Temple and Lehmann bounds for an algebraically screened charge in the s wave

In the continuum in three dimensions, H = −½∇² + V(r) in atomic units, with V(r) = −1/(r(1 + 0.002r)³). Bound the lowest level E with ℓ = 0, using N-term polynomials in r times r e^(−r) or in r² times r e^(−0.3r²) as reduced radial functions. Errors are relative to the binding energy.

Bounds are rounded outwards (lower ones down, upper ones up). Errors and the gap come from the printed numbers; errors marked "under" are worst cases, rounded up.

Temple's bound, E ≥ ⟨H⟩ − σ²/(ρ − ⟨H⟩) with σ² = ⟨H²⟩ − ⟨H⟩², follows from (H − E)(H − ρ) ≥ 0. It needs a ρ above ⟨H⟩ and no higher than the rest of this sector's spectrum. Interval arithmetic shows V ≥ −1/r. That Coulomb potential, a constant plus ½[−b/r] with b = 2, adds ½[−b²/(2n + 2)²] to that constant for n nodes. It therefore has its second level at ½[−(2/4)²] ≈ −0.1250, so take ρ = −0.125. For reference, node counting gives −0.494035763 < E < −0.494035762. The tables give the N-term Ritz upper bound, that state's variance and Temple bound, and Lehmann's lower bound. Brackets give errors from the middle of the node count's interval.

For u = r e^(−r), Hu/u = 1/r − 0.5 − 1/(r(1 + 0.002r)³). ⟨1/r⟩ = 1 and ⟨1/(r(1 + 0.002r)³)⟩ ≈ 0.994035761785, so ⟨H⟩ ≈ −0.494035761785. The square is 1/r² − 1/r + 0.25 − 2/(r²(1 + 0.002r)³) + 1/(r(1 + 0.002r)³) + 1/(r²(1 + 0.002r)⁶), so ⟨H²⟩ ≈ 2.0000000 − 1.0000000 + 0.2500000 − 3.9880478 + 0.9940358 + 1.9880833 ≈ 0.2440713 and σ² ≈ 4.207×10⁻¹⁰, from unrounded values. Temple subtracts (4.207×10⁻¹⁰)/0.3690 ≈ 1.140×10⁻⁹.
With u normalized and ru added, the matrices of 1, H and H² are S ≈ [[1, 1.5], [1.5, 3]], H ≈ [[−0.494036, −0.741071], [−0.741071, −0.982178]] and G ≈ [[0.244071, 0.366113], [0.366113, 1.23821]]. From the unrounded entries, Ritz's equation is λ² + 0.321428384λ − 0.0852742178 ≈ 0. Lehmann's bound, the best Temple bound in the span, is the root below ρ of det(G − ρH − λ(H − ρS)), here λ² − 2.6654613223λ − 1.5609045526 ≈ 0.
N | Ritz | its σ² | its Temple bound | Lehmann
1 | −0.49403576178 (under 3×10⁻⁷%) | 4.21×10⁻¹⁰ | −0.4940357630 (under 3×10⁻⁷%) | −0.4940357630 (under 3×10⁻⁷%)
2 | −0.4940357624 (under 2×10⁻⁷%) | 8.39×10⁻¹⁰ | −0.4940357647 (under 6×10⁻⁷%) | −0.4940357629 (under 2×10⁻⁷%)
3 | −0.4940357626 (under 2×10⁻⁷%) | 2.62×10⁻¹⁴ | −0.4940357627 (under 2×10⁻⁷%) | −0.4940357627 (under 2×10⁻⁷%)
At N = 3, the Ritz state's innermost 1% of probability carries 78% of σ², and its outermost 1% carries 4%.

For u = r e^(−0.3r²), Hu/u = 0.9 − 0.18r² − 1/(r(1 + 0.002r)³). ⟨r²⟩ = 5/2 = 2.5 and ⟨1/(r(1 + 0.002r)³)⟩ ≈ 0.868074, so ⟨H⟩ ≈ −0.418074. The square is 0.81 − 0.324r² + 0.0324r⁴ − 1.8/(r(1 + 0.002r)³) + 0.36r/(1 + 0.002r)³ + 1/(r²(1 + 0.002r)⁶), so ⟨H²⟩ ≈ 0.810000 − 0.810000 + 0.337500 − 1.562532 + 0.519065 + 1.189595 ≈ 0.48363 and σ² ≈ 0.30884. Temple subtracts 0.30884/0.29307 ≈ 1.0538.
Adding r²u gives S ≈ [[1, 2.5], [2.5, 10.4167]], H ≈ [[−0.418074, −1.06685], [−1.06685, −1.35635]] and G ≈ [[0.483627, 0.705942], [0.705942, 3.08566]]. From the unrounded entries, Ritz's equation is λ² + 0.0904911λ − 0.137066 ≈ 0. Lehmann's is λ² − 0.0256488λ − 1.68144 ≈ 0.
N | Ritz | its σ² | its Temple bound | Lehmann
1 | −0.418 (15%) | 0.3088 | −1.472 (198%) | −1.472 (198%)
2 | −0.418 (15%) | 0.3017 | −1.448 (193%) | −1.284 (160%)
3 | −0.462 (6.5%) | 0.283 | −1.302 (164%) | −0.993 (101%)
4 | −0.4637 (6.1%) | 0.2935 | −1.331 (169%) | −0.946 (91%)
6 | −0.475 (3.9%) | 0.290 | −1.304 (164%) | −0.819 (66%)
8 | −0.481 (2.6%) | 0.2848 | −1.281 (159%) | −0.743 (50%)
At N = 8 (1.1 s), the Ritz state's innermost 1% of probability carries 82% of σ², and its outermost 1% carries 1%.

With ρ = −0.125, the tables give at best −0.4940357627 ≤ E ≤ −0.4940357626, a gap of 2.0×10⁻⁸%.